Ground state of 25 particles with the Yukawa repulsion exp(−2r)/r on an open cylinder

25 identical classical particles lie on the cylinder ρ = 1, 0 ≤ z ≤ 1 (ρ is the distance from the z axis). Each of the 300 pairs adds v = exp(−2r)/r, with r the straight-line distance. Enclose the lowest energy E₀ over all configurations.

Bounds are rounded outwards (lower ones down, upper ones up). Gaps come from the printed bounds, and shares of the gap are rounded so that they add up.

The tangent in r² at r = 1.61 gives v ≥ 0.07718 − 0.020202r² (rounded outwards). All points lie in a ball of squared radius 1.25, so Σ_pairs r² ≤ 781.25, and E₀ ≥ 7.3. A regular 25-gon at ρ = 1 has the distances 0.251, 0.497, 0.736, 0.964, 1.176, 1.369, 1.541, 1.689, 1.81, 1.902, 1.965, 1.996. Unrounded, they give v = 2.416, 0.7435, 0.3115, 0.1511, 0.08103, 0.04725, 0.02976, 0.02022, 0.01481, 0.01171, 0.01001, 0.009249, so E₀ ≤ 96.2.

The best of 600 numerical descents (point group D5h), with its particles grouped by place on the meridian, and with distances and energies from the unrounded positions:
particles | ρ | z | azimuths φ (°) | nearest r | Σv within
10 | 1 | 0 | 0 33 72 105 144 177 216 249 288 321 | 0.569 | 6.0103
5 | 1 | 0.5 | 53 125 197 269 341 | 0.604 | 0.4637
10 | 1 | 1 | 0 33 72 105 144 177 216 249 288 321 | 0.569 | 6.0103
Pairs between rows add 6.7789 (1 with 2), 3.9801 (1 with 3), 6.7789 (2 with 3). The total, verified and rounded up, gives E₀ ≤ 30.023.

Let K(x, x′) = Σ_m K_m(s, s′) cos m(φ − φ′), s being the place on the meridian. If each K_m is a positive semidefinite form in a few functions of s, then Σ_ij K, with i = j included, is a sum of squares. Subtracting it and sharing the one-body terms among the pairs gives E₀ ≥ 300 min [v − 2K(x, x′) + W(x) + W(x′)] with W = −K(x, x)/24. With functions adapted to the trial configuration above, a semidefinite program picks K at sampled positions, and the minimum is then bounded rigorously on small cells that cover all positions. Its dual, the relaxed optimum, is a pair distribution that no configuration need have. The table gives its (uncertified) particle count and mean z in zones cut midway between the rows above. Gaps are relative to 25a|v′(a)| = 30.1, with a = 0.569 the median nearest distance.
functions for m = 0, 1, … | relaxed optimum | lower bound | gap | seconds
3 2 2 1 1 | 12.42 at ≈0, 0.03 at 0.5, 12.55 at 1 | 17.2 | 43% | 7.2
4 3 3 2 2 1 1 | 11.97 at 0.01, 1.07 at 0.51, 11.96 at 0.99 | 24.11 | 20% | 5.5
5 4 4 4 3 3 3 2 2 1 | 11.25 at 0.02, 2.51 at 0.5, 11.24 at 0.98 | 29.412 | 2.0% | 8.5
7 6 6 5 5 5 5 4 4 4 3 3 2 1 | 10.25 at ≈0, 4.5 at 0.5, 10.25 at 1 | 29.941 | 0.27% | 11
9 8 8 8 7 7 7 7 6 6 6 6 5 5 4 4 3 2 | 10.26 at ≈0, 4.48 at 0.5, 10.26 at 1 | 29.954 | 0.23% | 16

A harmonic costs nothing on a thin ring where its own sum vanishes. On the trial's first row of 10, the unrounded angles give Σ_ij cos m(φ − φ′) = 0, 0, 0, 0, 1.64, 0, 0, 0, 0, 93.56, 0, 0, 0, 0 for m = 1 to 14. Of the best kernel's gap of 0.069 (with shares from unrounded values), 15% is the trial's Σ_ij K, led by m = 5 (8%) and m = 0 (5%). Passing from sampled positions to whole cells loses 17%, and the rest is pairs above the minimum.

The number n of particles with 0.25 < z < 0.75 is 5 in the trial and 4.48 in the best kernel's relaxed optimum. Once n is fixed, pairs with two, one or no particles there can have separate minima. For n = 5 a new kernel gives 10 × 0.109515 + 100 × 0.101417 + 190 × 0.098609 ≥ 29.972. One more kernel is made for n = 0 to 4 together and one for n = 6 to 25 together (34 s in all), and each n takes the best bound from any kernel, the earlier ones included:
n | E, at least
0 to 2 | 30.027
3 | 30.000
4 | 29.967
5 | 29.972
6 | 30.163
7 | 30.436
8 to 25 | 30.724
Bounds above 30.023 rule out all but n = 3 to 5 for a ground state. In all, 29.967 ≤ E₀ ≤ 30.023, a gap of 0.19% against the tangent's 75%.